Is there a gap in a qubit chain with the moves 010 ↔ 100 and 011 ↔ 110?

Each site of an infinite chain has the states |0⟩, |1⟩, and H = Σhᵢ, where hᵢ acts on 3 consecutive sites as P₁ + P₂ + 2P₃, with orthogonal projectors on
P₁: 3|010⟩ + 2|100⟩
P₂: 3|011⟩ + 2|110⟩
P₃: |001⟩
Bound Δ, the infimum of the positive spectrum over all finite defects and domain walls between zero-energy states.

All bounds are rounded outwards (lower ones down, upper ones up). The percentage width comes from the printed bounds, as does the percentage after “at least”, which is rounded down.

The moves conserve the count N(1). Up to period 3, the repeating patterns on which no term acts are 0 and 1.

Upper bounds. H maps a finite defect in such patterns only to other shapes and positions of it, and any positive level among these is at least Δ (z is the Bloch phase per step, tried at ±1). A search of hundreds of defects for low levels gave these examples:
- …000 1 000… only hops, in steps of 1. On it 13H = 39 + 6z + 6z⁻¹. At z = −1 this is 27/13.
- …111 0 111… only hops, in steps of 2. On it 13H = 13 + 6z + 6z⁻¹. At z = −1 this is 1/13.

On 4 sites, h₁+h₂ splits the strings on which it acts into connected classes:
0001: 2
0010 0100 1000: [[35,6,0], [6,13,6], [0,6,4]]/13, characteristic polynomial 169x³ − 676x² + 575x − 32, eigenvalues 0.0598, 1.12, 2.82
0011 0110 1010 1100: [[35,6,0,0], [6,13,0,6], [0,0,9,6], [0,6,6,8]]/13, characteristic polynomial 2197x⁴ − 10985x³ + 16055x² − 7267x + 288, eigenvalues 0.0437, 0.786, 1.35, 2.82
0101 1001: [[9,6], [6,30]]/13, characteristic polynomial 13x² − 39x + 18, eigenvalues (39 − 3√65)/26, (39 + 3√65)/26
0111 1101 (and 1 more with this spectrum): [[9,6], [6,4]]/13, eigenvalues 0, 1

On 5 sites, h₁+h₂+h₃ has these classes:
00001: 2
00010 00100 01000 10000: [[35,6,0,0], [6,39,6,0], [0,6,13,6], [0,0,6,4]]/13, characteristic polynomial 169x⁴ − 1183x³ + 2567x² − 1721x + 96, eigenvalues 0.0612, 1.13, 2.41, 3.39
00011 00110 01010 01100 10010 10100 11000: [[35,6,0,0,0,0,0], [6,39,0,6,0,0,0], [0,0,18,6,6,0,0], [0,6,6,17,0,0,6], [0,0,6,0,39,6,0], [0,0,0,0,6,13,6], [0,0,0,6,0,6,8]]/13, eigenvalues 0.131, 0.762, 1.32, 1.72, …
00101 01001 10001: [[35,6,0], [6,39,6], [0,6,30]]/13, eigenvalues 2, 33/13, 45/13
00111 01101 10101 11001: [[35,6,0,0], [6,13,0,6], [0,0,9,6], [0,6,6,34]]/13, characteristic polynomial 2197x⁴ − 15379x³ + 35321x² − 29393x + 7830, eigenvalues 0.547, 0.824, 2.71, 2.92
01011 01110 10011 10110 11010 11100: [[18,6,6,0,0,0], [6,13,0,0,6,0], [6,0,39,6,0,0], [0,0,6,13,0,6], [0,6,0,0,13,6], [0,0,0,6,6,8]]/13, characteristic polynomial (13x − 7)(13x − 19)(2197x⁴ − 13182x³ + 23699x² − 13182x + 576), eigenvalues 0.0477, 7/13, 0.969, 19/13, …
01111 11011 11110: [[9,6,0], [6,13,6], [0,6,4]]/13, eigenvalues 0, 7/13, 19/13
10111 11101: [[9,6], [6,4]]/13, eigenvalues 0, 1

Lower bounds. Let εₘ be the least nonzero level of m consecutive terms with open ends. Terms more than 2 apart commute, so their products are ≥ 0, and ‖h‖ ≤ 2. Squaring the block and adding its translates, as Knabe did, then gives Δ ≥ (mεₘ − 2² × 2)/(m − 2), which no length below makes positive. More flexibly, a semidefinite program makes Σᵢⱼhᵢhⱼ/(m − |i − j|) − γΣhᵢ/m + Y⊗1 − 1⊗Y ≥ 0 on the block, where Y acts on the excited states of m − 1 terms, within each class of strings that they connect. Over all translates Y cancels and only distant products are missing, so H² ≥ γH and Δ ≥ γ.
m | largest matrix | εₘ ≥ | in the class of | unknowns in Y | γ | seconds
3 | 7 | 0.0476 | 01011 | 22 | fails (≈ −0.31) | 0.03
4 | 13 | 0.0503 | 001111 | 80 | 0.0475 | 0.06
5 | 24 | 0.0496 | 0101111 | 283 | 0.0769230 | 0.08
6 | 46 | 0.0493 | 00111111 | – | not run | 0.02
7 | 86 | 0.0485 | 010111111 | – | not run | 0.03
8 | 166 | 0.0482 | 0011111111 | – | not run | 0.06
9 | 314 | 0.0477 | 01011111111 | – | not run | 0.2

What mattered at m = 5. Each version of that inequality is limited by a worst block state (uncertified), whose products at distance 0, 1, … add up to about the best γ, in units of its energy. With Y = 0 it has <1, 5, 11, 40, 44% of its energy on successive terms, whereas Y forces equal shares.
version | % of its energy in the leading parts of h | products by distance | γ
Y = 0 | P₂: 59, P₃: 35, P₁: 6 | 1.346, −1.438, −0.255, 0.076, 0.004 | none
no products beyond distance 2 | P₁: 50, P₂: 39, P₃: 11 | 1.107, −0.577, −0.610 | none
full | P₂: 100 | 1.0000, ≈0, −0.9231, ≈0, ≈0 | 0.0769230

So 0.0769230 ≤ Δ ≤ 1/13, a width of under 0.001% of the upper bound. The level ε₉ ≤ 0.0478, with <1, <1, 1, 1, 3, 5, 12, 37, 41% of its energy on successive terms, lies at least 37% below Δ: the ends put it inside the bulk gap.